Adsorbed layer on the square lattice, with a hard core, V₄, V₅, V₆ and V₇

The infinite square lattice consists of the integer points (x, y), with metric R² = x² + y². Each site has an occupation n = 0 or 1, and H = Σ V nᵢnⱼ, counting each pair once, with couplings labelled by symmetry class. No two particles may form a pair of class 1, 2 or 3. The particles model adatoms on the hollow sites of an fcc(100) face, ignoring any lower symmetry of the substrate.

class | R² | example | pairs per site
1 | 1 | (0,0) to (1,0) | 2
2 | 2 | (0,0) to (1,1) | 2
3 | 4 | (0,0) to (2,0) | 2
4 | 5 | (0,0) to (2,1) | 4
5 | 8 | (0,0) to (2,2) | 2
6 | 9 | (0,0) to (3,0) | 2
7 | 10 | (0,0) to (3,1) | 4

Bound the least energy per site E₀ at each coverage θ from 0 to close packing, for (V₄, V₅, V₆, V₇) = (−6, −3, −5, 4), (−12, 10, −13, 12), (10, −6, −5, −4), (10, −7, −4, 6), (8, 1, 5, 4), (4, 2, 4, −1), (12, 3, 2, 6), (6, 2, 1, 1) and (6, 3, 1, 2).

With spatial averages θ = ⟨n⟩ and P = ⟨nᵢnⱼ⟩, the energy per site is E = 4V₄P₄ + 2V₅P₅ + 2V₆P₆ + 4V₇P₇. An inequality that holds in every state of a small cluster can be averaged over all the cluster's symmetry images. That makes it a linear constraint on these moments in any configuration, periodic or not. Below, a, b, c, … are the values on a cluster's sites, in order, and brackets give the classes of their pairs. Coexisting domains of two structures attain the chord between their points (θ, E). Kanamori's method proves a chord to be E₀ by writing E minus the chord as a sum of nonnegative terms.

For (−6, −3, −5, 4), E = −24P₄ − 6P₅ − 10P₆ + 16P₇. A search of periodic cells suggests these structures, with moments (θ, P₄, P₅, P₆, P₇):
I: the empty lattice; (0, 0, 0, 0, 0); E = 0
II: particles only where 2x − y ≡ 0 mod 6 (6-site cell); (1/6, 1/24, 1/12, 1/12, 0); E = −7/3
III: particles only where 2x − y ≡ 0 mod 5 (5-site √5×√5 cell); (1/5, 1/10, 0, 0, 1/10); E = −4/5

On the 4-site cluster a (0,−1), b (−2,0), c (1,0), d (0,1) [ac, ad, cd excluded; ab, bd in class 4; bc in 6], the integer N = a−b+c+d has ⟨N⟩ = 2θ and ⟨N²⟩ = 4θ − 4P₄ − 2P₆, so N(N−1) ≥ 0 gives L₁ = θ − 2P₄ − P₆ ≥ 0.
On the 4-site cluster a (−2,0), b (1,0), c (0,1), d (0,2) [bc, cd excluded; ac, bd in 4; ad in 5; ab in 6], N = b+c+d−a has ⟨N⟩ = 2θ and ⟨N²⟩ = 4θ − 2P₅ − 2P₆, so N(N−1) ≥ 0 gives L₂ = θ − P₅ − P₆ ≥ 0.
On a (−1,0), b (0,0), c (1,0), d (2,0), e (−1,1), f (2,1), g (0,2), k (1,2), add these lines, whose means follow the arrows:
  g + k → 2θ
  −(ag + bk + cg + dk + ek + fg) → −6P₄
  −(ak + dg) → −2P₅
  ad → P₆
  af + de → 2P₇
Over 27 allowed states the least sum is 0, so L₃ = 2θ − 6P₄ − 2P₅ + P₆ + 2P₇ ≥ 0.
Chord I–II is exact, as E + 14θ = 8L₁ + (10/3)L₂ + (4/3)L₃ + (40/3)P₇ ≥ 0.
On a (1,−1), b (0,0), c (2,0), d (−1,1), e (2,1), f (0,2), g (1,2), add:
  e + g → 2θ
  −(ae + be + bg + cg + dg + ef) → −6P₄
  ad → P₅
  −(ag + de) → −2P₆
  af + cd → 2P₇
Over 24 allowed states the least sum is 0, so L₄ = 2θ − 6P₄ + P₅ − 2P₆ + 2P₇ ≥ 0.
On a (0,0), b (1,0), c (2,0), d (0,1), e (1,1), f (2,1), g (1,2), add:
  −(a + b + c + d + e + f + g) → −7θ
  af + ag + cd + cg → 4P₄
Over 12 allowed states the least sum is −1, so L₅ = 1 − 7θ + 4P₄ ≥ 0.
Chord II–III is exact, as E − (46θ − 10) = 8L₁ + (14/3)L₃ + (10/3)L₄ + 10L₅ ≥ 0.
Also 1/5 − θ = (2/5)L₁ + (1/5)L₅ + (2/5)P₆, so III is close-packed.

So at chemical potential μ the ground state has θ = 1/6 for −14 < μ < 46. A linear program at fixed θ also bounds E₀, starting from the range that the one-site moment leaves each term alone (Fréchet's inequalities). The table gives its bound at the θ of II and III as larger clusters are admitted, and the worst gap there, relative to |E| = 7/3 of II.

θ | 1/6 | 1/5 | gap
each term alone (Fréchet) | −20/3 | −8 | 309%
plus L on ≤ 4 sites | −3 | −18/5 | 120%
plus L on ≤ 7 sites | −3 | −18/5 | 120%
plus L on ≤ 8 sites | −7/3 | −4/5 | 0

For (−12, 10, −13, 12), E = −48P₄ + 20P₅ − 26P₆ + 48P₇. The candidates are:
I: θ = 0, E = 0
IV: particles only at (0,0), with periods (3,0), (0,3) (9-site 3×3 cell); (1/9, 0, 0, 1/9, 0); E = −26/9
II: θ = 1/6, E = −5/2
III: θ = 1/5, E = 0

Chord I–IV is exact, as E + 26θ = 26L₁ + 4P₄ + 20P₅ + 48P₇ ≥ 0.
On a (0,0), b (1,0), c (2,0), d (0,1), e (1,1), f (2,1), g (0,2), k (1,2), l (2,2), add:
  −(a + b + c + d + e + f + g + k + l) → −9θ
  af + ak + bg + bl + cd + ck + dl + fg → 8P₄
  al + cg → 2P₅
Over 20 allowed states the least sum is −1, so L₆ = 1 − 9θ + 8P₄ + 2P₅ ≥ 0.
Chord IV–II is exact, as E − (7θ − 11/3) = (2/3)L₁ + (38/3)L₄ + (11/3)L₆ + (68/3)P₇ ≥ 0.
Chord II–III is exact, as E − (75θ − 15) = (22/3)L₃ + (50/3)L₄ + 6L₅ + 9L₆ ≥ 0.
So θ = 1/9 for −26 < μ < 7 and θ = 1/6 for 7 < μ < 75.

For (10, −6, −5, −4), E = 40P₄ − 12P₅ − 10P₆ − 16P₇. The candidates are:
I: θ = 0, E = 0
V: particles only where 3x − y ≡ 0 mod 8 (8-site cell); (1/8, 0, 1/16, 0, 1/16); E = −7/4
II: θ = 1/6, E = −1/6
III: θ = 1/5, E = 12/5

On (0,0), (3,1), (0,2) [ac excluded; ab, bc in 7], (a−b+c)(a−b+c−1) ≥ 0 gives L₇ = θ − 2P₇ ≥ 0.
On a (0,0), b (3,0), c (0,1), d (1,1), e (1,2) [ac, ad, cd, ce, de excluded; ae, bd in 4; be in 5; ab in 6; bc in 7], N = a−b+c+d+e has ⟨N⟩ = 3θ and ⟨N²⟩ = 5θ − 2P₅ − 2P₆ − 2P₇, so N(N−1) ≥ 0 gives L₈ = θ − P₅ − P₆ − P₇ ≥ 0.
Chord I–V is exact, as E + 14θ = 2L₇ + 12L₈ + 40P₄ + 2P₆ ≥ 0.
On a (0,−1), b (−1,0), c (2,0), d (1,1), e (2,1), f (0,2), g (1,2), add:
  2(a + b) → 4θ
  cg + ef − (ac + bf) − 2(ad + bd) → −4P₄
  −2(ae + bg) → −4P₅
  −(af + bc) → −2P₆
  −2(ag + be) → −4P₇
Over 27 allowed states the least sum is 0, so L₉ = 2θ − 2P₄ − 2P₅ − P₆ − 2P₇ ≥ 0.
On a (0,−1), b (1,−1), c (−1,0), d (0,0), e (1,0), f (2,0), g (0,1), k (1,1), add:
  −(a + b + c + d + e + f + g + k) → −8θ
  af + ak + bc + bg + ck + fg → 6P₄
  cf → P₆
Over 16 allowed states the least sum is −1, so L₁₀ = 1 − 8θ + 6P₄ + P₆ ≥ 0.
Chord V–II is exact, as E − (38θ − 13/2) = 2L₆ + 13L₈ + (3/2)L₉ + (9/2)L₁₀ ≥ 0.
Chord II–III is exact, as E − (77θ − 13) = 2L₁ + 11L₅ + 2L₆ + 8L₉ ≥ 0.
So θ = 1/8 for −14 < μ < 38 and θ = 1/6 for 38 < μ < 77.

For (10, −7, −4, 6), E = 40P₄ − 14P₅ − 8P₆ + 24P₇. The candidates are:
I: θ = 0, E = 0
VI: particles only at (0,0), with periods (2,2), (2,−2) (8-site 2√2×2√2 cell); (1/8, 0, 1/8, 0, 0); E = −7/4
II: θ = 1/6, E = −1/6
III: θ = 1/5, E = 32/5

Chord I–VI is exact, as E + 14θ = 14L₂ + 40P₄ + 6P₆ + 24P₇ ≥ 0.
On a (0,0), b (1,0), c (2,0), d (−1,1), e (0,1), f (1,1), g (2,1), k (0,2), l (1,2), m (2,2), add:
  −(a + b + c + d + e + f + g + k + l + m) → −10θ
  ag + al + bd + bk + bm + ce + cl + dl + em + gk → 10P₄
  am + ck → 2P₅
  dg → P₆
  cd + dm → 2P₇
Over 28 allowed states the least sum is −1, so L₁₁ = 1 − 10θ + 10P₄ + 2P₅ + P₆ + 2P₇ ≥ 0.
Chord VI–II is exact, as E − (38θ − 13/2) = (29/2)L₂ + (25/4)L₁₀ + (1/4)L₁₁ + (47/2)P₇ ≥ 0.
Chord II–III is exact, as E − (197θ − 33) = 10L₁ + (26/3)L₃ + (10/3)L₄ + 33L₅ ≥ 0.
So θ = 1/8 for −14 < μ < 38 and θ = 1/6 for 38 < μ < 197.

For (8, 1, 5, 4), E = 32P₄ + 2P₅ + 10P₆ + 16P₇. The candidates are:
I: θ = 0, E = 0
VII: particles only where 3x + 2y ≡ 0 mod 12 (12-site cell); (1/12, 0, 0, 0, 0); E = 0
VI: θ = 1/8, E = 1/4
II: θ = 1/6, E = 7/3
III: θ = 1/5, E = 24/5

Chord I–VII is exact, as E = 32P₄ + 2P₅ + 10P₆ + 16P₇ ≥ 0.
On a (0,−1), b (1,−1), c (−1,0), d (0,0), e (1,0), f (2,0), g (−1,1), k (0,1), l (1,1), m (2,1), o (0,2), p (1,2), add:
  −(a + b + c + d + e + f + g + k + l + m + o + p) → −12θ
  af + ag + al + bc + bk + bm + cl + co + dm + dp + eg + eo + fk + fp + gp + mo → 16P₄
  am + bg + cp + fo → 4P₅
  ao + bp + cf + gm → 4P₆
  ap + bo + cm + fg → 4P₇
Over 59 allowed states the least sum is −1, so L₁₂ = 1 − 12θ + 16P₄ + 4P₅ + 4P₆ + 4P₇ ≥ 0.
Chord VII–VI is exact, as E − (6θ − 1/2) = (1/2)L₁₂ + 24P₄ + 8P₆ + 14P₇ ≥ 0.
On a (−1,0), b (0,0), c (1,0), d (2,0), e (−1,1), f (0,1), g (1,1), k (2,1), add:
  −(a + b + c + d + e + f + g + k) → −8θ
  ag + bk + ce + df → 4P₄
  ad + ek → 2P₆
  ak + de → 2P₇
Over 17 allowed states the least sum is −1, so L₁₃ = 1 − 8θ + 4P₄ + 2P₆ + 2P₇ ≥ 0.
Chord VI–II is exact, as E − (50θ − 6) = (2/3)L₂ + (4/3)L₁₁ + (14/3)L₁₃ + 4P₇ ≥ 0.
Chord II–III is exact, as E − (74θ − 10) = (3/2)L₄ + (13/4)L₅ + (1/4)L₆ + (13/2)L₁₃ ≥ 0.
So θ = 1/12 for 0 < μ < 6, θ = 1/8 for 6 < μ < 50 and θ = 1/6 for 50 < μ < 74.

For (4, 2, 4, −1), E = 16P₄ + 4P₅ + 8P₆ − 4P₇. The candidates are:
I: θ = 0, E = 0
VIII: particles only where 3x − y ≡ 0 mod 10 (10-site √10×√10 cell); (1/10, 0, 0, 0, 1/20); E = −1/5
V: θ = 1/8, E = 0
III: θ = 1/5, E = 6/5

Chord I–VIII is exact, as E + 2θ = 2L₇ + 16P₄ + 4P₅ + 8P₆ ≥ 0.
Chord VIII–V is exact, as E − (8θ − 1) = 4L₇ + L₁₂ + 4P₆ ≥ 0.
Chord V–III is exact, as E − (16θ − 2) = 2L₆ + 2L₇ + 8P₆ ≥ 0.
So θ = 1/10 for −2 < μ < 8 and θ = 1/8 for 8 < μ < 16.

For (12, 3, 2, 6), E = 48P₄ + 6P₅ + 4P₆ + 24P₇. The candidates are:
I: θ = 0, E = 0
VII: θ = 1/12, E = 0
IV: θ = 1/9, E = 4/9
VI: θ = 1/8, E = 3/4
II: θ = 1/6, E = 17/6
III: θ = 1/5, E = 36/5

Chord I–VII is exact, as E = 48P₄ + 6P₅ + 4P₆ + 24P₇ ≥ 0.
On a (0,−1), b (1,−1), c (2,−1), d (−1,0), e (0,0), f (1,0), g (2,0), k (−1,1), l (0,1), m (1,1), o (2,1), p (0,2), r (1,2), s (2,2), add:
  −(a + b + d + e + f + g + k + l + m + o + p + r) → −12θ
  ag + ak + am + bd + bl + bo + ce + dm + dp + eo + er + fk + fp + gl + gr + kr + ls + op → 18P₄
  ao + bk + dr + gp → 4P₅
  ap + br + dg + ko − cs → 3P₆
  ar + bp + cd + do + gk + ks → 6P₇
Over 90 allowed states the least sum is −1, so L₁₄ = 1 − 12θ + 18P₄ + 4P₅ + 3P₆ + 6P₇ ≥ 0.
Chord VII–IV is exact, as E − (16θ − 4/3) = (4/3)L₁₄ + 24P₄ + (2/3)P₅ + 16P₇ ≥ 0.
Chord IV–VI is exact, as E − (22θ − 2) = L₁₁ + L₁₄ + 20P₄ + 16P₇ ≥ 0.
Chord VI–II is exact, as E − (50θ − 11/2) = (3/2)L₂ + (7/4)L₁₀ + (15/4)L₁₁ + (33/2)P₇ ≥ 0.
Chord II–III is exact, as E − (131θ − 19) = 5L₄ + (23/2)L₅ + (1/2)L₆ + 7L₁₃ ≥ 0.
So θ = 1/12 for 0 < μ < 16, θ = 1/9 for 16 < μ < 22, θ = 1/8 for 22 < μ < 50 and θ = 1/6 for 50 < μ < 131.

For (6, 2, 1, 1), E = 24P₄ + 4P₅ + 2P₆ + 4P₇. The candidates are:
I: θ = 0, E = 0
VII: θ = 1/12, E = 0
IV: θ = 1/9, E = 2/9
V: θ = 1/8, E = 1/2
II: θ = 1/6, E = 3/2
III: θ = 1/5, E = 14/5

Chord I–VII is exact, as E = 24P₄ + 4P₅ + 2P₆ + 4P₇ ≥ 0.
Chord VII–IV is exact, as E − (8θ − 2/3) = (2/3)L₁₄ + 12P₄ + (4/3)P₅ ≥ 0.
Chord IV–V is exact, as E − (20θ − 2) = 2L₁₁ + 4P₄ ≥ 0.
Chord V–II is exact, as E − (24θ − 5/2) = (1/2)L₈ + (1/4)L₁₀ + (9/4)L₁₁ ≥ 0.
Chord II–III is exact, as E − (39θ − 5) = (1/2)L₄ + (7/4)L₅ + (7/4)L₆ + (3/2)L₁₃ ≥ 0.
So θ = 1/12 for 0 < μ < 8, θ = 1/9 for 8 < μ < 20, θ = 1/8 for 20 < μ < 24 and θ = 1/6 for 24 < μ < 39.

For (6, 3, 1, 2), E = 24P₄ + 6P₅ + 2P₆ + 8P₇. The candidates are:
I: θ = 0, E = 0
VII: θ = 1/12, E = 0
IV: θ = 1/9, E = 2/9
II: θ = 1/6, E = 5/3
III: θ = 1/5, E = 16/5

Chord I–VII is exact, as E = 24P₄ + 6P₅ + 2P₆ + 8P₇ ≥ 0.
Chord VII–IV is exact, as E − (8θ − 2/3) = (2/3)L₁₄ + 12P₄ + (10/3)P₅ + 4P₇ ≥ 0.
On a (1,−1), b (0,0), c (1,0), d (2,0), e (−1,1), f (0,1), g (1,1), k (0,2), l (2,2), add:
  −(a + b + c + d + e + f + g + k + l) → −9θ
  af + ce + ck + cl + df + fl → 6P₄
  ae + bl + dk → 3P₅
  ak + al + de + el → 4P₇
Over 26 allowed states the least sum is −1, so L₁₅ = 1 − 9θ + 6P₄ + 3P₅ + 4P₇ ≥ 0.
Chord IV–II is exact, as E − (26θ − 8/3) = 2L₁₁ + (2/3)L₁₅ + (4/3)P₇ ≥ 0.
Chord II–III is exact, as E − (46θ − 6) = (3/2)L₄ + (5/4)L₅ + (9/4)L₆ + (5/2)L₁₃ ≥ 0.
So θ = 1/12 for 0 < μ < 8, θ = 1/9 for 8 < μ < 26 and θ = 1/6 for 26 < μ < 46.

The searches whose results were kept took 0.6 s, with candidate clusters and inequalities already listed.